Where are the electrons of Cf³⁰⁺?

The californium ion Cf³⁰⁺ has 68 electrons and a fixed nucleus, with H = Σᵢ(−½∇ᵢ² − 98/rᵢ) + W (continuum, nonrelativistic, atomic units), where W sums 1/rᵢⱼ over 2278 pairs. Let n count the electrons within R of the nucleus. Bound ⟨n⟩ in an exact ground state, of energy E, for R = 0.02, 0.069, 0.18, 0.52 and 0.86 bohr.

Bounds are rounded outwards (lower ones down, upper ones up). The gap and percentages come from the printed numbers.

The Hartree–Fock determinant [Xe] 4f¹⁴ ¹S gives E ≤ −29440. So for any number t, a lower bound L on H + tn gives, in the ground state, t⟨n⟩ ≥ L − E ≥ L + 29440. Smearing the 68 electrons to Gaussians of width s lowers their repulsion, and their difference from a screening charge (charges q shaped like exp(−r²/a²)) has a positive Coulomb energy. Dropping that square gives Onsager's inequality W ≥ Σᵢu(rᵢ) − D, with u(r) = maxₛ[Σq erf(r/√(a² + s²))/r − 1/(√(2π)s)] and D = ΣΣqq′/√(π(a² + a′²)). That leaves independent electrons, whose lowest levels we add up. At t = 0, (q, a) = (3, 0.019), (12.1, 0.067), (27.9, 0.19), (24.7, 0.4) gives D ≤ 9073.48 (the unrounded sum of self-energies near 189, 872, 1634, 608 and cross terms near 588, 495, 209, 1891, 832, 1756). At a few radii, with one term for each Gaussian and the smeared electron's self-energy last, adding the terms as rounded:

r | best s | u(r) | screened charge 98 − ru
0.01 | 0.011 | 144 + 200 + 165 + 70 − 36 = 543 | 92.6
0.02 | 0.013 | 117 + 194 + 165 + 70 − 31 = 515 | 87.7
0.05 | 0.022 | 59.1 + 165.5 + 160.9 + 69.2 − 18.1 = 436.6 | 76.2
0.1 | 0.035 | 30.0 + 113.6 + 149.5 + 68.0 − 11.4 = 349.7 | 63.0
0.2 | 0.059 | 15.0 + 60.4 + 117.9 + 63.7 − 6.8 = 250.2 | 48.0
0.5 | 0.15 | 6.00 + 24.20 + 55.61 + 44.56 − 2.66 = 127.71 | 34.1
1 | 0.37 | 3.00 + 12.10 + 27.88 + 24.47 − 1.08 = 66.37 | 31.6

Lower bounds on the filled levels of −½∇² − 98/r + u are 1s² −4275.11, 2s² −783.87, 2p⁶ −763.19, 3s² −227.59, 3p⁶ −216.91, 3d¹⁰ −196.39, 4s² −83.05, 4p⁶ −77.87, 4d¹⁰ −68.04, 4f¹⁴ −54.35, 5s² −39.85, 5p⁶ −37.53, so E ≥ −20797.14 − 9073.48 ≥ −29871. That gap, 431 or 1.5% of the upper bound's size, gets divided by t, so t can't be small, while a large t distorts the atom.

The term tn is a barrier of radius R for t > 0, which bounds the count from below, and a well for t < 0, which bounds it from above. The screening is refitted each time. The table has the best t tried from a round series, and, if that gives information, a smaller and a larger one.

R | t | L | count
0.02 | 1000 | −28001 | ≥ 1.4
0.02 | 2000 | −26326 | ≥ 1.5
0.02 | 5000 | −22773 | ≥ 1.3
0.02 | −1000 | −31947 | ≤ 2.6
0.02 | −2000 | −34262 | ≤ 2.5
0.02 | −5000 | −43423 | ≤ 2.8
0.069 | 200 | −27956 | ≥ 7.4
0.069 | 500 | −25446 | ≥ 7.9
0.069 | 1000 | −22526 | ≥ 6.9
0.069 | −150 | −31441 | ≤ 13.4
0.069 | −300 | −33142 | ≤ 12.4
0.069 | −700 | −38448 | ≤ 12.9
0.18 | 70 | −27973 | ≥ 20.9
0.18 | 150 | −26025 | ≥ 22.7
0.18 | 300 | −23310 | ≥ 20.4
0.18 | −70 | −31965 | ≤ 36.1
0.18 | −150 | −34677 | ≤ 35.0
0.18 | −300 | −40647 | ≤ 37.4
0.52 | 20 | −28683 | ≥ 37.8
0.52 | 50 | −27058 | ≥ 47.6
0.52 | 100 | −25041 | ≥ 43.9
0.52 | −300 | −49835 | ≤ 67.99
0.52 | −700 | −76995 | ≤ 67.94
0.52 | −1500 | −131368 | ≤ 67.96
0.86 | 20 | −28558 | ≥ 44.1
0.86 | 50 | −26757 | ≥ 53.6
0.86 | 100 | −24439 | ≥ 50.0
0.86 | −700 | −77441 | ≤ 68.6 (no information)

For the barrier of height 150 and radius 0.18, (q, a) = (2.6, 0.018), (9.7, 0.06), (29.2, 0.22), (26.1, 0.44) gives D ≤ 7748.47 and, per electron, the lower bounds 1s² −4179.50, 2s² −679.40, 2p⁶ −660.75, 3s² −171.05, 3p⁶ −154.37, 3d¹⁰ −119.79, 4s² −71.80, 4p⁶ −66.26, 4d¹⁰ −56.43, 4f¹⁴ −53.08, 5s² −36.62, 5p⁶ −34.35, so H + tn ≥ −18276.44 − 7748.47 ≥ −26025. Hence ⟨n⟩ ≥ (−26025 + 29440)/150 ≥ 22.7. Keeping the screening of t = 0 would give only 21.7.

For the well of depth 150 and radius 0.18, (q, a) = (2.1, 0.016), (7.5, 0.049), (36.2, 0.14), (21.7, 0.37) gives D ≤ 10700.29 and, per electron, the lower bounds 1s² −4369.63, 2s² −885.69, 2p⁶ −863.30, 3s² −309.69, 3p⁶ −304.47, 3d¹⁰ −293.71, 4s² −87.20, 4f¹⁴ −85.02, 4p⁶ −81.63, 4d¹⁰ −73.10, 5s² −41.33, 5p⁶ −39.05, so H + tn ≥ −23976.16 − 10700.29 ≥ −34677. Hence ⟨n⟩ ≤ (−34677 + 29440)/(−150) ≤ 35.0. Keeping the screening of t = 0 would give only 36.1.

Taking the best rows, and that the count lies between 0 and 68:

R | subshells with ⟨r⟩ < R | determinant's count | certified count | enclosed charge 98 − ⟨n⟩
0.02 | 1s | 2.0 | 1.5 to 2.5 | 95.5 to 96.5
0.069 | 1s 2s 2p | 10.0 | 7.9 to 12.4 | 85.6 to 90.1
0.18 | 1s 2s 2p 3s 3p 3d | 28.0 | 22.7 to 35.0 | 63.0 to 75.3
0.52 | 1s 2s 2p 3s 3p 3d 4s 4p 4d 4f | 60.0 | 47.6 to 67.94 | 30.06 to 50.4
0.86 | 1s 2s 2p 3s 3p 3d 4s 4p 4d 4f 5s 5p | 67.0 | 53.6 to 68.0 | 30.0 to 44.4

The intervals span 50%, 45%, 44%, 34% and 21% of the determinant's counts. On average at most 14.4 electrons lie beyond 0.86 bohr.